Charge transfer with four strictly correlated electrons on 9 sites of a kagome lattice

A finite lattice model has four electrons, at most one per site. Along two unit vectors at 60°, the sites are A (2,0), B (2,1), C (0,2), D (1,2), E (2,2), F (3,2), G (0,3), H (2,3), J (2,4):

    A
     B
  C D E F
   G   H
        J

The Coulomb pair energy 60/r is rounded to w = 60, 35, 30, 23, 20, 17, 15 at squared distances r² = 1, 3, 4, 7, 9, 12, 16. For 0 ≤ x ≤ 0.6 the mean occupations are ρ = A x, B 0.3, C 0.2 + x, D 0.4, E 0.2 + x, F 0.6 − x, G 0.55, H 0.75 − x, J 1 − x. A plan is a mixture of configurations (lists of occupied sites) with these means, and V(x) is the least mean repulsion of any plan.

The pair energies are
   B  C  D  E  F  G  H  J
A 60 30 35 30 23 23 20 15
B    35 60 60 35 30 30 20
C       60 30 20 60 23 17
D          60 30 60 35 23
E             60 35 60 30
F                23 60 35
G                   30 23
H                      60

Lower bounds. For a potential u on the sites, let c be the least of repulsion minus summed u over the 126 configurations. Averaging over a plan gives V(x) ≥ c + Σ u_i ρ_i(x), a line of slope u_A + u_C + u_E − u_F − u_H − u_J. Each u below is optimal at the stated x, and a configuration that attains c is in brackets.
1. At x = 0, u = (0, 23, 24, 52, 64, 59, 38, 87, 50) has c = 179 − 184 = −5 (AFGH) and Σuρ = 216.85 − 108x, so V ≥ 211.85 − 108x.
2. At x = 0.6, u = (23, 63, 56, 91, 68, 19, 56, 28, 0) has c = 203 − 198 = 5 (ACDH) and Σuρ = 143.3 + 100x, so V ≥ 148.3 + 100x.
3. Lines 1 and 2 cross at x ≈ 0.31, where u = (0, 42, 35, 72, 67, 32, 43, 62, 20) has c = 203 − 177 = 26 (ADGH) and Σuρ = 171.15 − 12x, so V ≥ 197.15 − 12x.
4. Lines 1 and 3 cross at x ≈ 0.15, where u = (0, 40, 25, 69, 76, 46, 34, 74, 31) has c = 203 − 189 = 14 (ADFH) and Σuρ = 192.6 − 50x, so V ≥ 206.6 − 50x.
5. Lines 2 and 3 cross at x ≈ 0.44, where u = (4, 45, 37, 73, 68, 33, 42, 42, 0) has c = 193 − 151 = 42 (ACEH) and Σuρ = 138.1 + 34x, so V ≥ 180.1 + 34x.
6. Lines 1 and 4 cross at x ≈ 0.09, where u = (0, 29, 25, 58, 65, 55, 34, 83, 40) has c = 203 − 196 = 7 (ADFH) and Σuρ = 203.85 − 88x, so V ≥ 210.85 − 88x.
7. Lines 3 and 4 cross at x ≈ 0.25, where u = (0, 42, 29, 73, 78, 43, 38, 73, 31) has c = 198 − 189 = 9 (AEGH) and Σuρ = 195.65 − 40x, so V ≥ 204.65 − 40x.
8. Lines 3 and 5 cross at x ≈ 0.37, where u = (0, 42, 33, 70, 65, 30, 39, 58, 16) has c = 203 − 167 = 36 (ADGH) and Σuρ = 159.15 − 6x, so V ≥ 195.15 − 6x.
9. Lines 2 and 5 cross at x ≈ 0.48, where u = (19, 59, 52, 87, 81, 32, 56, 41, 0) has c = 208 − 208 = 0 (ACEG) and Σuρ = 159.85 + 79x, so V ≥ 159.85 + 79x.
10. Lines 4 and 6 cross at x ≈ 0.11, where u = (0, 40, 25, 69, 76, 55, 34, 83, 40) has c = 203 − 207 = −4 (ADFH) and Σuρ = 213.75 − 77x, so V ≥ 209.75 − 77x.
11. Lines 4 and 7 cross at x ≈ 0.20, where u = (0, 42, 27, 71, 78, 45, 36, 73, 31) has c = 198 − 187 = 11 (AEGH) and Σuρ = 194.55 − 44x, so V ≥ 205.55 − 44x.
12. Lines 3 and 7 cross at x ≈ 0.27, where u = (0, 42, 39, 72, 77, 42, 47, 72, 30) has c = 198 − 196 = 2 (AEGH) and Σuρ = 199.65 − 28x, so V ≥ 201.65 − 28x.
13. Lines 5 and 8 cross at x ≈ 0.38, where u = (3, 45, 36, 73, 68, 33, 42, 42, 0) has c = 194 − 151 = 43 (ADFG) and Σuρ = 137.9 + 32x, so V ≥ 180.9 + 32x.
14. Lines 3 and 12 cross at x ≈ 0.28, where u = (0, 42, 39, 72, 71, 36, 47, 66, 24) has c = 198 − 184 = 14 (AEGH) and Σuρ = 184.35 − 16x, so V ≥ 198.35 − 16x.

Upper bounds. At both ends, and wherever the highest line changes, a plan attains it:
x = 0: 0.3 BGHJ + 0.25 DFHJ + 0.15 DFGJ + 0.1 CEHJ + 0.1 CFHJ + 0.1 EFGJ costs 0.3·193 + 0.25·243 + 0.15·194 + 0.1·220 + 0.1·215 + 0.1·206 = 211.85.
Lines 1 and 6, x = 1/20 = 0.05: 0.3 BGHJ + 0.2 DFGJ + 0.2 DFHJ + 0.15 CEHJ + 0.1 CEFJ + 0.05 AFGH costs 0.3·193 + 0.2·194 + 0.2·243 + 0.15·220 + 0.1·192 + 0.05·179 = 206.45.
Lines 6 and 10, x = 1.1/11 = 0.1: 0.3 BGHJ + 0.25 DFGJ + 0.2 CEHJ + 0.1 ADFH + 0.1 CEFJ + 0.05 DFHJ costs 0.3·193 + 0.25·194 + 0.2·220 + 0.1·203 + 0.1·192 + 0.05·243 = 202.05.
Lines 10 and 4, x = 3.15/27 = 7/60: 17/60 BGHJ + 4/15 DFGJ + 13/60 CEHJ + 7/60 ADFH + 0.1 CEFJ + 1/60 BDHJ costs (17/60)·193 + (4/15)·194 + (13/60)·220 + (7/60)·203 + 0.1·192 + (1/60)·228 = 6023/30.
Lines 4 and 11, x = 1.05/6 = 0.175: 0.225 BGHJ + 0.175 AEGH + 0.175 CDFJ + 0.15 DFGJ + 0.1 CEFJ + 0.1 CEHJ + 0.075 BDHJ costs 0.225·193 + 0.175·198 + 0.175·185 + 0.15·194 + 0.1·192 + 0.1·220 + 0.075·228 = 197.85.
Lines 11 and 7, x = 0.9/4 = 0.225: 0.325 CDFJ + 0.225 AEGH + 0.175 BGHJ + 0.1 BEGJ + 0.1 CEHJ + 0.05 DFGJ + 0.025 BDHJ costs 0.325·185 + 0.225·198 + 0.175·193 + 0.1·198 + 0.1·220 + 0.05·194 + 0.025·228 = 195.65.
Lines 7 and 12, x = 3/12 = 0.25: 0.35 CDFJ + 0.25 AEGH + 0.2 BGHJ + 0.1 BEGJ + 0.05 CDEJ + 0.05 CEHJ costs 0.35·185 + 0.25·198 + 0.2·193 + 0.1·198 + 0.05·220 + 0.05·220 = 194.65.
Lines 12 and 14, x = 3.3/12 = 0.275: 0.325 CDFJ + 0.275 AEGH + 0.15 BGHJ + 0.1 BEGJ + 0.075 CDEJ + 0.05 BCHJ + 0.025 CEGJ costs 0.325·185 + 0.275·198 + 0.15·193 + 0.1·198 + 0.075·220 + 0.05·185 + 0.025·195 = 193.95.
Lines 14 and 3, x = 1.2/4 = 0.3: 0.3 CDFJ + 0.25 AEGH + 0.1 BEGJ + 0.1 BGHJ + 0.1 CDEJ + 0.05 AEGJ + 0.05 BCGH + 0.05 BCHJ costs 0.3·185 + 0.25·198 + 0.1·198 + 0.1·193 + 0.1·220 + 0.05·156 + 0.05·208 + 0.05·185 = 193.55.
Lines 3 and 8, x = 2/6 = 1/3: 4/15 CDFJ + 13/60 AEGH + 7/60 AEGJ + 0.1 BEGJ + 0.1 CDEJ + 1/12 BCGH + 1/12 BCHJ + 1/30 BDGH costs (4/15)·185 + (13/60)·198 + (7/60)·156 + 0.1·198 + 0.1·220 + (1/12)·208 + (1/12)·185 + (1/30)·245 = 193.15.
Lines 8 and 13, x = 14.25/38 = 0.375: 0.225 CDFJ + 0.175 AEGH + 0.175 AEGJ + 0.125 BCEJ + 0.125 BCGH + 0.1 CDEJ + 0.05 BDGH + 0.025 ADGH costs 0.225·185 + 0.175·198 + 0.175·156 + 0.125·192 + 0.125·208 + 0.1·220 + 0.05·245 + 0.025·203 = 192.9.
Lines 13 and 5, x = 0.8/2 = 0.4: 0.15 AEGH + 0.15 AEGJ + 0.15 BCEJ + 0.15 BCGH + 0.15 CDEJ + 0.15 CDFJ + 0.05 ADFG + 0.05 ADGH costs 0.15·198 + 0.15·156 + 0.15·192 + 0.15·208 + 0.15·220 + 0.15·185 + 0.05·194 + 0.05·203 = 193.7.
Lines 5 and 9, x = 20.25/45 = 0.45: 0.25 CDEJ + 0.2 AEGJ + 0.2 BCGH + 0.15 ADFG + 0.1 ACEH + 0.1 BCEJ costs 0.25·220 + 0.2·156 + 0.2·208 + 0.15·194 + 0.1·193 + 0.1·192 = 195.4.
Lines 9 and 2, x = 11.55/21 = 0.55: 0.2 ACEJ + 0.2 ADEG + 0.2 BCGH + 0.15 CDEJ + 0.1 ACEG + 0.1 BCEJ + 0.05 ADFG costs 0.2·152 + 0.2·243 + 0.2·208 + 0.15·220 + 0.1·208 + 0.1·192 + 0.05·194 = 203.3.
x = 0.6: 0.25 ACEG + 0.2 ADEG + 0.15 ACEJ + 0.1 BCEJ + 0.1 BCGH + 0.1 CDEJ + 0.05 BCDH + 0.05 BCDJ costs 0.25·208 + 0.2·243 + 0.15·152 + 0.1·192 + 0.1·208 + 0.1·220 + 0.05·243 + 0.05·215 = 208.3.
Mixing neighbouring plans attains it in between, so V is exact throughout. Its greatest sag below its end-to-end chord is 16.73, and relative to that the largest gap was 87% with 2 lines, 22% with 3, 18% with 4, 8.6% with 5 to 8, 1.3% with 9 to 11 and 0.45% with 12 or 13.

At a kink two potentials are optimal, so their difference stops a combination of counts n from fluctuating:
x | slope | in every optimal plan
0.05 | −108 → −88 | 10n(BD) + 5n(CE) + 4n(A) − 6n(J) = 4, and also n(ABCD) = 1
0.1 | −88 → −77 | n(BDE) = 1
7/60 | −77 → −50 | n(FHJ) = 2
0.175 | −50 → −44 | 3n(FH) + 2n(AJ) = 5
0.225 | −44 → −40 | n(CDG) − n(F) = 1
0.25 | −40 → −28 | 11n(C) + 10n(G) + n(AB) = 11, and also n(CG) = 1
0.275 | −28 → −16 | n(EFHJ) = 2
0.3 | −16 → −12 | n(ABD) = 1
1/3 | −12 → −6 | n(AB) − n(GHJ) = −1
0.375 | −6 → 32 | n(HJ) = 1
0.4 | 32 → 34 | n(AC) = 1
0.45 | 34 → 79 | n(AC) − n(E) − 14n(J) − 15n(FH) = −14, and also n(FHJ) = 1
0.55 | 79 → 100 | 17n(EFH) + 4n(GJ) = 21
For any bias b between 34 and 79, V(x) − bx is least at x = 0.45.